Entropy of a four-state model with exclusions up to second neighbours on the square lattice

Each site of the infinite square lattice is in one of the states a, b, c, d. Horizontal, vertical and diagonal neighbours may not form the pairs bb, cc, cd or dd, in either order. All allowed configurations have weight 1. Bound κ = lim Z^(1/N), where Z sums these weights on a rectangle of N sites with free boundaries. The entropy per site is ln κ.

Bounds are rounded outwards (lower ones down, upper ones up), and the gaps between them come from the printed numbers.

Let λₙ and μₙ be the growth factors of Z per row on an open strip and on a cylinder, with rows of n sites. Building Z column by column instead uses a matrix S that is symmetric, because the weights are mirror symmetric. Rayleigh's principle for S, with half of a strip as trial vector, gives κ^(n−m) ≥ λₙ/λₘ for odd m < n, and tr Sⁿ gives κⁿ ≤ μₙ for even n (Calkin–Wilf).

Each growth factor is the top eigenvalue of a transfer matrix T. Rows equivalent under spatial symmetry or exchanging c with d form one class, as do those joined by a slash, which continue alike. Entry (i, j) sums the weights of all rows of class j that can follow one of class i. Rows that are forbidden, or that nothing can follow, are left out.

Strip of 1, on a, b, c: T = [1 1 2; 1 0 2; 1 1 0] has the characteristic factor x³ − x² − 5x − 2, so λ₁ ≈ 2.9354.
Strip of 2, on aa, ab, ac, bc: T = [1 2 4 4; 1 0 4 0; 1 2 0 0; 1 0 0 0] has the characteristic factor x³ − 3x² − 12x + 16, so λ₂ ≈ 4.8045. Closing it changes nothing, so μ₂ = λ₂.
Strip of 3, on aaa, aab, aac, aba/bab, abc, aca/cac/cad, acb, bac, bcb/cbc/cbd: T = [1 2 4 2 4 6 4 4 6; 1 1 4 0 0 6 2 2 0; 1 2 2 2 2 0 0 2 0; 1 0 4 0 0 6 0 0 0; 1 0 2 0 0 0 0 0 0; 1 2 0 2 0 0 0 0 0; 1 1 0 0 0 0 0 0 0; 1 1 2 0 0 0 0 2 0; 1 0 0 0 0 0 0 0 0] maps (51, 32, 26, 24, 10, 16, 8, 16, 5) to (529, 331, 267, 251, 103, 163, 83, 167, 51), so 163/16 ≤ λ₃ ≤ 251/24. Numerically, λ₃ ≈ 10.330.
Cylinder of 3, on aaa, aab, aac, abc: T = [1 3 6 12; 1 0 6 0; 1 3 0 0; 1 0 0 0] maps (26, 13, 10, 4) to (173, 86, 65, 26), so 65/10 ≤ μ₃ ≤ 173/26. Numerically, μ₃ ≈ 6.5827.
Strip of 4, on aaaa, aaab, aaac, aaba, aabc, aaca, aacb, abab/baab, abac, abca, abcb/bacb, acab, acac/acad/caac/caad, acbc/acbd/cabc/cabd, baac, babc, bcac/bcad, bcbc/bcbd: T = [1 2 4 2 4 4 4 3 4 4 8 4 12 16 4 4 8 8; 1 1 4 1 2 4 2 0 2 2 0 2 12 8 2 0 4 0; 1 2 2 2 2 2 2 3 2 2 4 2 0 0 2 2 0 0; 1 1 4 0 0 4 2 0 0 0 0 2 12 0 2 0 4 0; 1 1 2 0 0 2 2 0 0 0 0 0 0 0 0 0 0 0; 1 2 2 2 2 0 0 3 2 0 0 0 0 0 2 2 0 0; 1 1 2 1 2 0 0 0 0 0 0 0 0 0 0 0 0 0; 1 0 4 0 0 4 0 0 0 0 0 0 12 0 0 0 0 0; 1 1 2 0 0 2 0 0 0 0 0 2 0 0 2 0 0 0; 1 1 2 0 0 0 0 0 0 0 0 0 0 0 2 0 0 0; 1 0 2 0 0 0 0 0 0 0 0 0 0 0 0 0 0 0; 1 1 2 1 0 0 0 0 2 0 0 0 0 0 2 0 0 0; 1 2 0 2 0 0 0 3 0 0 0 0 0 0 0 0 0 0; 1 1 0 0 0 0 0 0 0 0 0 0 0 0 0 0 0 0; 1 1 2 1 0 2 0 0 2 2 0 2 0 0 2 0 0 0; 1 0 2 0 0 2 0 0 0 0 0 0 0 0 0 0 0 0; 1 1 0 1 0 0 0 0 0 0 0 0 0 0 0 0 0 0; 1 0 0 0 0 0 0 0 0 0 0 0 0 0 0 0 0 0] maps (229, 139, 108, 112, 43, 82, 41, 83, 51, 37, 23, 48, 51, 19, 66, 32, 25, 12) to (4408, 2676, 2088, 2150, 830, 1580, 782, 1601, 976, 716, 445, 930, 980, 368, 1264, 609, 480, 229), so 609/32 ≤ λ₄ ≤ 930/48. Numerically, λ₄ ≈ 19.252.
Cylinder of 4, on aaaa, aaab, aaac, aabc, abab, abac, abcb, acac/acad, acbc/acbd, bcbc/bcbd: T = [1 4 8 16 2 8 8 8 16 8; 1 1 8 4 0 2 0 8 4 0; 1 4 2 4 2 2 2 0 0 0; 1 1 2 2 0 0 0 0 0 0; 1 0 8 0 0 0 0 8 0 0; 1 1 2 0 0 2 0 0 0 0; 1 0 2 0 0 0 0 0 0 0; 1 4 0 0 2 0 0 0 0 0; 1 1 0 0 0 0 0 0 0 0; 1 0 0 0 0 0 0 0 0 0] maps (187, 93, 69, 31, 71, 31, 21, 45, 18, 12) to (2909, 1450, 1067, 480, 1099, 480, 325, 701, 280, 187), so 1067/69 ≤ μ₄ ≤ 1450/93. Numerically, μ₄ ≈ 15.528.

Each eigenvalue lies between a Rayleigh quotient and the largest ratio (Tv)ᵢ/vᵢ of a positive vector (Collatz–Wielandt), and what follows uses those enclosures unrounded, or the exact values. The table takes the best m, and gives the least gap so far in ln κ over the entropy, Δ ≈ 0.671 per site. The time at n = 5 includes finding μ₅.
n | m | κ ≥ | κ ≤ | gap/Δ | time
2 | 1 | 1.6367 | 2.1920 | 44% | <0.01 s
3 | 1 | 1.8759 | – | 23% | <0.01 s
4 | 1 | 1.8718 | 1.9851 | 8.4% | <0.01 s
5 | 3 | 1.9336 | – | 3.9% | 0.02 s
6 | 3 | 1.9318 | 1.9612 | 2.1% | 0.06 s
7 | 5 | 1.9492 | – | 0.91% | 0.08 s
8 | 5 | 1.9484 | 1.9567 | 0.57% | 2 s
9 | 7 | 1.9534 | – | 0.25% | 2 s

Parity matters here: λ₃/λ₂ = 2.150 exceeds κ and μ₃^(1/3) = 1.874 is below κ. The trial vector may also weight the states a, b, c, d along each side of the strip: (5, 3, 2, 2) lifts √(λ₃/λ₁) from 1.8759 to 1.9496, and (4, 2, 0, 3) lifts √(λ₅/λ₃) from 1.9336 to 1.9550.

Altogether 1.9550 ≤ κ ≤ 1.9567, so 0.67039 ≤ ln κ ≤ 0.67126. With activities exp(∓0.1) for state a, μ₈ gives κ ≤ 1.8229 and κ ≤ 2.1017. By convexity, with κ ≥ 1.9550, its share ρ of the sites obeys 0.699 ≤ ρ ≤ 0.724.